Second-order perturbation theory made rigorous: a lower bound on the ⁴S° energy of Hf⁶⁵⁺

In Hf⁶⁵⁺, N = 7 electrons move around a fixed nucleus of charge Z = 72. In atomic units their nonrelativistic Hamiltonian is H = Σ h_i + Σ 1/r_ij, with h = −½∇² − Z/r and the second sum over the 21 pairs. We bound E, the lowest energy with total spin S = 3/2, orbital angular momentum L = 0 and odd parity, in the continuum and not just in a basis set. H conserves those and the z components of S and L, so we fix them all. States and levels of H always mean those of this sector. Working is shown rounded, but the final bounds have been verified in interval arithmetic from the exact integrals. Bounds on E are rounded outwards, and the windows between them come from the printed numbers. Some other working uses unrounded values, so its last digits may not match, and a number printed as zero may only be small.

Shells and pairs
The levels of h are −Z²/2n², which is −2592 for the K shell (1s) and −648 for the L shell (2s and 2p). Call everything orthogonal to them external, or X. There h ≥ −Z²/18 = −288.0. The lowest occupation of the shells is K²L⁵, with a one-electron energy of −(13/8)Z² = −8424. Its only ⁴S° term comes from the configuration 1s² 2s² 2p³. Call it Φ. Here are the hydrogenic pair states ψ, with the mean number of pairs that Φ has in each. The last column is the squared norm of the part of ψ/r₁₂ in which both electrons are external.
pair | number | ⟨r₁₂⟩ | ⟨1/r₁₂⟩ | both external
1s² ¹S | 1 | 0.03038 | 45.00 | 993
1s2s ¹S | 1 | 0.08570 | 16.69 | 189
1s2s ³S | 3 | 0.08697 | 13.53 | 5.12
1s2p ¹P° | 3/2 | 0.07095 | 18.71 | 97.9
1s2p ³P° | 9/2 | 0.07474 | 16.25 | 22.7
2s² ¹S | 1 | 0.1176 | 10.83 | 43.8
2s2p ¹P° | 3/2 | 0.09342 | 13.78 | 66.5
2s2p ³P° | 9/2 | 0.1237 | 9.562 | 8.25
2p² ¹S | 0 | 0.09489 | 15.61 | –
2p² ³P | 3 | 0.1003 | 11.81 | 18.7
2p² ¹D | 0 | 0.09811 | 13.33 | –
The pairs 2s² ¹S and 2p² ¹S have the same symmetry. The element between them is 0.02622 for r₁₂.

The upper bound
Summed over the pairs, the repulsion is 45.00 + 16.69 + 3·13.53 + (3/2)·18.71 + (9/2)·16.25 + 10.83 + (3/2)·13.78 + (9/2)·9.562 + 3·11.81 = 313.5, so the hydrogenic state has the energy −8110.5. With Z − q in place of Z in its orbitals, it has −(13/8)(Z² − q²) + 4.354(Z − q). That is least at q = 1.34, and gives E ≤ −8113.4. Hydrogenic orbitals with the separate charges 71.6 for 1s, 70.2 for 2s and 69.2 for 2p, made orthogonal in order of n, give E ≤ −8115.1.

Floors under the other states
Bazley's inequality says that 1/r₁₂ ≥ Π(Π r₁₂ Π)⁻¹Π for any projector Π on pair states. For each pair we may choose Π according to where the other electrons are, since that commutes with everything that acts on the pair. Take Π to project on the KK, KL or LL pair states, whichever makes the number of K electrons 2. The resulting Hamiltonian conserves the occupation of the shells. With two K electrons, each pair within the K and L shells keeps a repulsion of 1/⟨r₁₂⟩. The exception is 2s² ¹S with 2p² ¹S, whose 2 × 2 matrix has to be inverted. That gives them 9.064 and 11.23, with −2.504 between them. All other pairs keep nothing.

In K²L⁴X, the K and L electrons must have spin 1 or 2. Of such terms, 1s² 2s² 2p² with 1s² 2p⁴ ³P keeps the least repulsion, 32.91 + 11.67 + 3·11.50 + 14.09 + 3·13.38 + 9.064 + 10.70 + 3·8.084 + 9.974 = 187.3 in 1s² 2s² 2p², likewise 202.0 in 1s² 2p⁴, and −1.4 between them. The lower eigenvalue of that matrix is 187.2. In the same way, each other occupation that occurs in the sector has a floor under its energy.
occupation | one-electron energy ≥ | lowest term | repulsion kept | floor
K²L⁴X | −8064.0 | 1s² 2s² 2p² with 1s² 2p⁴ ³P | 187.2 | −7876.8
K²L³X² | −7704.0 | 1s² 2s² 2p with 1s² 2p³ ²P° | 132.4 | −7571.6
KL⁵X | −6120.0 | – | 0 | −6120.0
KL⁴X² | −5760.0 | – | 0 | −5760.0
L⁶X | −4176.0 | – | 0 | −4176.0
L⁵X² | −3816.0 | – | 0 | −3816.0
Of the remaining occupations that symmetry doesn't rule out, K²L²X³ has the lowest floor, −7256.4.
Φ itself keeps a repulsion of 251.8, for an energy of −8172.2. So far, then, E ≥ −8172.2.

Treating Φ exactly
We needn't give up any repulsion in Φ. Let μ = ⟨Φ|H|Φ⟩ = −8110.5, and let R = (H − μ)Φ be the residual. Divide the states orthogonal to Φ into parts, such that H is at least the operator that equals μ + g_c on part c, and let w_c be the squared norm of R in that part. For a state aΦ + Σ χ_c, completing the square in each χ_c gives
⟨H − μ + x⟩ ≥ x|a|² + Σ [2 Re(a⟨χ_c|R⟩) + (x + g_c)|χ_c|²] ≥ [x − Σ w_c/(x + g_c)]|a|².
So E ≥ μ − x whenever every x + g_c is positive and x ≥ Σ w_c/(x + g_c). This is the Feshbach–Schur, or Löwdin, bound. Each gap g_c is a floor less μ.

Since Φ is an eigenstate of Σ h_i, R is just the part of (Σ 1/r_ij)Φ that is orthogonal to Φ. Its weight in KL⁴X² is 189 + 3·5.12 + (3/2)·97.9 + (9/2)·22.7 = 453. Its weight in K²L⁴X can be estimated from the spherical mean Y(r) of the potential that an outer electron feels from the others. The external part of Y times its orbital has a squared norm of ⟨Y²⟩ less the part within K and L, which is 6749 − 6021 = 728 for 2s and 7810 − 7134 = 676 for 2p. That adds up to 3484 over the outer electrons, and with exchange and the other moves it is 2872. Its whole squared norm is the variance σ² = 5048, and the lowest gap is g = 233.7. Temple's inequality would give x = σ²/g = 21.6. Our inequality with a single part needs x(x + 233.7) = 5048, or x = 19.9. But not all of R lies at the lowest floor. With one part for each occupation, x = 12.7:
part | weight w | gap g | w/(x + g)
K²L⁴X | 2872 | 233.7 | 11.7
K²L³X² | 237 | 539.0 | 0.4
KL⁵X | 473 | 1991 | 0.2
KL⁴X² | 453 | 2351 | 0.2
L⁶X | 19.8 | 3935 | 0.0
L⁵X² | 993 | 4295 | 0.2

Step 1
We can divide a part further by the hydrogenic shell n of its external electrons, counting the continuum as n = ∞. Beyond shell n, each has h ≥ −Z²/2(n + 1)². At each step we try separating the next shell wherever we can, as far as n = 4 for one external electron and n = 3 for two.

Fixing the angular momentum l of a lone external electron fixes the parity of the others and limits their L, which can rule out their lowest term. In each part of K²L⁴X that isn't yet divided by l, we try separating the l with the most weight among those that would raise the floor.

The Hamiltonian H′ behind the floors discards D = H − H′ ≥ 0, whose mean in Φ is Δ = 313.5 − 251.8 = 61.6. With P = |Φ⟩⟨Φ|, our bound amounts to dropping (1 − P)D(1 − P). If we drop (1 − τP)D(1 − τP) instead, R is multiplied by τ, and Φ loses (1 − τ)²Δ. Writing s = Σ w_c/(x + g_c), the condition becomes x ≥ (1 − τ)²Δ + τ²s, which at the best τ is x ≥ sΔ/(s + Δ).

Of the seven divisions that we try, we list the best two.
try | x falls by
separate n = 3 in K²L⁴X | 2.5
separate n = 3 in K²L³X² | 0.1
use the discarded repulsion | 2.1
So we separate n = 3 in K²L⁴X. Then x = 10.2, with:
part | weight w | gap g | w/(x + g)
K²L⁴X with n = 3 for X | 961 | 233.7 | 3.9
K²L⁴X with n ≥ 4 for X | 1911 | 359.7 | 5.2

Step 2
The floors don't need any repulsion in Φ. So where Π would put a pair's electron back in the L shell to make K²L⁵, we can instead project on pairs with that electron in shell n = 3. The largest eigenvalue of r₁₂ is under 13.62/Z with a K partner and 16.81/Z with an L partner, so that shell's floor in K²L⁴X rises by 72(2/13.62 + 4/16.81) = 27.7. But Φ then keeps only its KK repulsion, so Δ grows to 280.5.

Of the eight divisions that we try, we list the best one.
try | x falls by
separate n = 4 in K²L⁴X | 0.6
let the n = 3 electron of K²L⁴X feel the repulsion | 0.4
use the discarded repulsion | 1.4
So we use the discarded repulsion. Then x = 8.8, with s = 10.2.

Step 3
Of the eight divisions that we try, we list the best three.
try | x falls by
separate l = 0 in K²L⁴X with n = 3 for X | 0.0
separate n = 4 in K²L⁴X | 0.4
separate n = 3 in K²L³X² | 0.1
let the n = 3 electron of K²L⁴X feel the repulsion | −0.7
So we separate n = 4 in K²L⁴X. Then x = 8.3, with:
part | weight w | gap g | w/(x + g)
K²L⁴X with n = 4 for X | 271 | 359.7 | 0.7
K²L⁴X with n ≥ 5 for X | 1640 | 418.0 | 3.8

Step 4
Of the eight divisions that we try, we list the best three.
try | x falls by
separate l = 0 in K²L⁴X with n = 3 for X | 0.0
separate n = 3 in K²L³X² | 0.1
separate n = 3 in KL⁴X² | 0.0
let the n = 3 electron of K²L⁴X feel the repulsion | −0.6
We keep a try only if it lowers x by at least 0.2, before rounding. Here none does, so we stop.

The proof
Take x = 8.4. The lowest gap of any state is 233.7, so every x + g_c is positive, and Σ w_c/(x + g_c) = 961.47/242.11 + 270.53/368.11 + 1640.2/426.43 + 236.80/547.36 + 473.14/1998.9 + 452.95/2358.9 + 19.782/3942.9 + 993.17/4302.9 = 9.65. With Δ = 61.61, that makes sΔ/(s + Δ) = 8.34 ≤ x. So E ≥ μ − 8.4, with μ ≥ −8110.6.

Result
−8119.0 ≤ E ≤ −8115.1. The window of 3.9 is 1.2% of the hydrogenic state's repulsion, where Bazley's inequality alone left 57.1.